Gap of an XYZ ferromagnet at its factorizing field on the martini lattice

Spins ½ sit on the martini lattice, a honeycomb with every second site replaced by a triangle (each triangle site has 2 triangle bonds and 1 linking bond; each lone site has 3 linking bonds). H sums a term h over the bonds: P + (1/2)Q on triangle bonds and (1/2)P + (1/4)Q on linking bonds, where P projects on |↑↑⟩ − 2|↓↓⟩ and Q on the singlet. Bound the least nonzero level Δ in the limit of large tori.

All bounds are rounded outwards (lower ones down, upper ones up). The percentage width comes from the printed bounds.

In Pauli matrices, h = 3/8 − (13/40)XX′ + (3/40)YY′ + (1/8)ZZ′ − (3/20)(Z + Z′) on triangle bonds and h = 3/16 − (13/80)XX′ + (3/80)YY′ + (1/16)ZZ′ − (3/40)(Z + Z′) on linking bonds. The two uniform products of |↑⟩ ± (√2/2)|↓⟩ have zero energy, and overlap by 1/3 per site.

Upper bounds. Call one ground state's spin 0 and the orthogonal spin 1. Then h on triangle bonds gives 01 the energy 13/20 and 11 the energy 1/5, with amplitude 3/20 for 01 ↔ 10 and −√2/5 for 01 ↔ 11; h on linking bonds gives 01 the energy 13/40 and 11 the energy 1/10, with amplitude 3/40 for 01 ↔ 10 and −√2/10 for 01 ↔ 11. Waves of a few flips become orthogonal to both ground states on large tori. One flip spread evenly over all sites costs 3/2 × 4/5 + 3/2 × 2/5 = 9/5. The normalized uniform waves of one flip on triangle sites, one flip on lone sites, two on triangle bonds and two on linking bonds have the matrix [[77/40,3√3/40,−2√2/5,−√2/10], [3√3/40,39/40,0,−√6/10], [−2√2/5,0,49/20,0], [−√2/10,−√6/10,0,41/20]], whose lowest level gives Δ ≤ 0.910. The best one-flip Bloch wave found gives Δ ≤ 0.944. Bloch waves of all configurations within 1, 2, 3, 4, 5 moves of one flip (10, 29, 97, 349, 1260 per cell, 0.5 s) give 0.903, 0.825, 0.762, 0.753, 0.752, and 7.5% of the best one's weight is on single flips.

Lower bounds come from H² ≥ γH. In H², products of disjoint bonds are ≥ 0, and adjacent ones obey {h,h′} ≥ −c(h + h′), with c set by the worse parity sector of three spins:
linking then linking, on ↓↑↑, ↑↓↑, ↑↑↓, ↓↓↓: h + h′ = [[9,−5,0,−8], [−5,10,−5,0], [0,−5,9,−8], [−8,0,−8,32]]/40, {h,h′} = [[40,−45,89,−168], [−45,50,−45,80], [89,−45,40,−168], [−168,80,−168,512]]/1600, c = 49/360
linking then triangle, on ↓↑↑, ↑↓↑, ↑↑↓, ↓↓↓: h + h′ = [[13,−5,0,−16], [−5,15,−10,0], [0,−10,14,−8], [−16,0,−8,48]]/40, {h,h′} = [[40,−45,89,−168], [−45,50,−45,80], [89,−45,40,−168], [−168,80,−168,512]]/800, c = 0.1939 ≤ 0.194
triangle then triangle, on ↓↑↑, ↑↓↑, ↑↑↓, ↓↓↓: h + h′ = [[9,−5,0,−8], [−5,10,−5,0], [0,−5,9,−8], [−8,0,−8,32]]/20, {h,h′} = [[40,−45,89,−168], [−45,50,−45,80], [89,−45,40,−168], [−168,80,−168,512]]/400, c = 49/180
Also (1/2)h ≤ h² ≤ h on triangle bonds and (1/4)h ≤ h² ≤ (1/2)h on linking bonds. So the weakest bonds, the triangle ones, are left with γ = 1/2 − 2 × 0.194 − 2 × 49/180 ≈ −0.43, which proves nothing.

Knabe's argument squares the star of bonds at each site, which counts each adjacent pair once and each h² twice. The star of 3 at triangle sites has gap ≥ 0.294 and the star of 3 at lone sites has gap ≥ 0.252 (a root of 400x³ − 1000x² + 714x − 123). Then the weakest bonds, the triangle ones, are left with γ = 0.294 + 0.294 − 1 ≈ −0.41, which proves nothing.
The triangles of bonds have gap 19/20. Square each instead, correct the count of h², and pay c for the adjacent pairs left over. Then the weakest bonds, the linking ones, are left with γ = 1/4 − 2 × 0.194 − 2 × 49/360 ≈ −0.41, which proves nothing.

A semidefinite program instead splits H² − γH, sharing out its nearby products and each P and Q among clusters so that every cluster's operator is ≥ 0:
clusters added | shapes so far | unknown weights | Δ ≥ | seconds
three connected sites | 3 | 8 | fails (≈ −0.048) | 0.01
a site with its neighbours and all their mutual bonds | 5 | 21 | 0.165 | 0.04
all connected sets of 4 | 7 | 36 | 0.165 | 0.06
all connected sets of 5 | 12 | 95 | 0.203 | 0.2
Without the products of disjoint bonds, the last row would give 0.169.

So 0.203 ≤ Δ ≤ 0.752, a width of 73% of the upper bound.